Magnetization steps of spins 1 on an elongated triangular cupola

All 15 sites have spin s = 1. H = Σ J Sᵢ·Sⱼ over 27 bonds:
J = 1 on the path 1–2–…–6, the path 7–8–…–12, 1–6, 1–7, 1–13, 2–8, 2–13, 3–9, 3–14, 4–10, 4–14, 5–11, 5–15, 6–12, 6–15, 7–12, 13–14, 13–15, 14–15
Bound the lowest energy E(S) of each total spin. With M the total Sᶻ, which M are provably the ground state's in H − hM?

Bounds on E(S) are rounded outwards (lower ones down, upper ones up), and the largest ε is rounded up. Gaps come from the printed bounds.

The polarized state has E(15) = 27×1 = 27. A magnon Σ uᵢS⁻ᵢ lowers this by ε if εuᵢ = Σⱼ J sⱼ(uᵢ − uⱼ). Here Σⱼ J sⱼ is 4 on {1…6,13,14,15} and 3 on {7…12}, which leads to ε(ε − 3)²(ε² − 5ε + 5)(ε² − 11ε + 29)(ε⁴ − 16ε³ + 89ε² − 197ε + 136)² = 0. The largest ε is the top root of ε² − 11ε + 29, just under 6.6181. With each spin split into 2s spins 1/2, magnons are bosons whose hard cores and SᶻSᶻ repulsion (J > 0) only raise the energy, so E(15 − k) ≥ 27 − 6.6181k, and ε is the saturation field.

For S = 3, split H − 2M into solvable pieces, whose minima add up to a lower bound. S(A) sums the spins on the sites A, and a ⊗ b → c gives the sizes of two spins and of their sum. M′ is a piece's own M:
  S₇·S₈ − M′ is least at 1 ⊗ 1 → 0: −2 − 1×0 = −2; likewise S₉·S₁₀ and S₁₁·S₁₂
  0.5 S(1,2,13)² − M′ is least at spin 0: 0.5×0 − 1×0 = 0; likewise S(3,4,14)² and S(5,6,15)²
  0.5 S(13,14,15)² − M′ is least at spin 0: 0.5×0 − 1×0 = 0
  S(1,12)·S(6,7) − M′ is least at 2 ⊗ 2 → 0: −6 − 1×0 = −6; likewise S(2,9)·S(3,8) and S(4,11)·S(5,10)
The pieces' fields total 2×1 = 2 on every site. Subtract the squares' s(s+1) terms, 12. The sum is −3×2 − 3×6 − 12 = −36, so at M = S, E(S) ≥ −36 + 2S.

A moment bound minimizes ⟨H⟩ requiring only ⟨O†O⟩ ≥ 0 for spin polynomials O of a given degree, and that S² acts as S(S+1) in the moments used. From degree 2 it also uses two facts about a sector's lowest state: ⟨[H, Sᵢ·Sⱼ×Sₖ]⟩ = 0, and ⟨[O, [H, O]]⟩ ≥ 0 for O = Σ c Sᵢ·Sⱼ. At S = 3 the sizes are 21 (<0.1 s) and 987 (3 s) moments. Certified bounds on E(S), with the pieces retuned for each S:
S | multiplets | magnons ≥ | pieces ≥ | degree 1 ≥ | degree 2 ≥ | trial ≤
14 | 14 | 20.381 | 20.000 | 2.620 | 20.088 | 20.382
13 | 105 | 13.763 | 13.000 | −3.250 | 13.685 | 14.129
12 | 545 | 7.145 | 6.000 | −8.691 | 7.763 | 8.363
11 | 2170 | 0.527 | 1.000 | −13.706 | 2.308 | 3.090
10 | 6993 | −6.091 | −4.000 | −18.297 | −2.688 | −1.717
9 | 18,837 | −12.709 | −9.000 | −22.465 | −7.234 | −6.177
8 | 43,290 | −19.327 | −14.000 | −26.213 | −11.332 | −10.228
7 | 85,995 | −25.945 | −18.000 | −29.542 | −14.983 | −13.801
6 | 148,785 | −32.563 | −22.000 | −32.452 | −18.184 | −17.028
5 | 224,796 | −39.181 | −25.000 | −34.946 | −20.932 | −19.871
4 | 295,659 | −45.800 | −28.000 | −37.022 | −23.220 | −22.224
3 | 334,425 | −52.418 | −30.000 | −38.683 | −25.040 | −24.061
2 | 315,420 | −59.036 | −32.000 | −39.928 | −26.385 | −25.371
1 | 227,475 | −65.654 | −33.000 | −40.758 | −27.249 | −26.435
0 | 83,097 | −72.272 | −33.000 | −41.173 | −27.652 | −26.987

Relative to the spectrum's width, about 27 + 26.987 = 53.987, the worst gaps to the trial energies are 84% for magnons (at S = 0), 12% for pieces (at S = 2), 33% for degree 1 (at S = 14) and 2.2% for degree 2 (at S = 7).

M = S is lowest wherever its trial energy − hS is below the lower bound − hS′ of every other spin S′. That proves no step below saturation.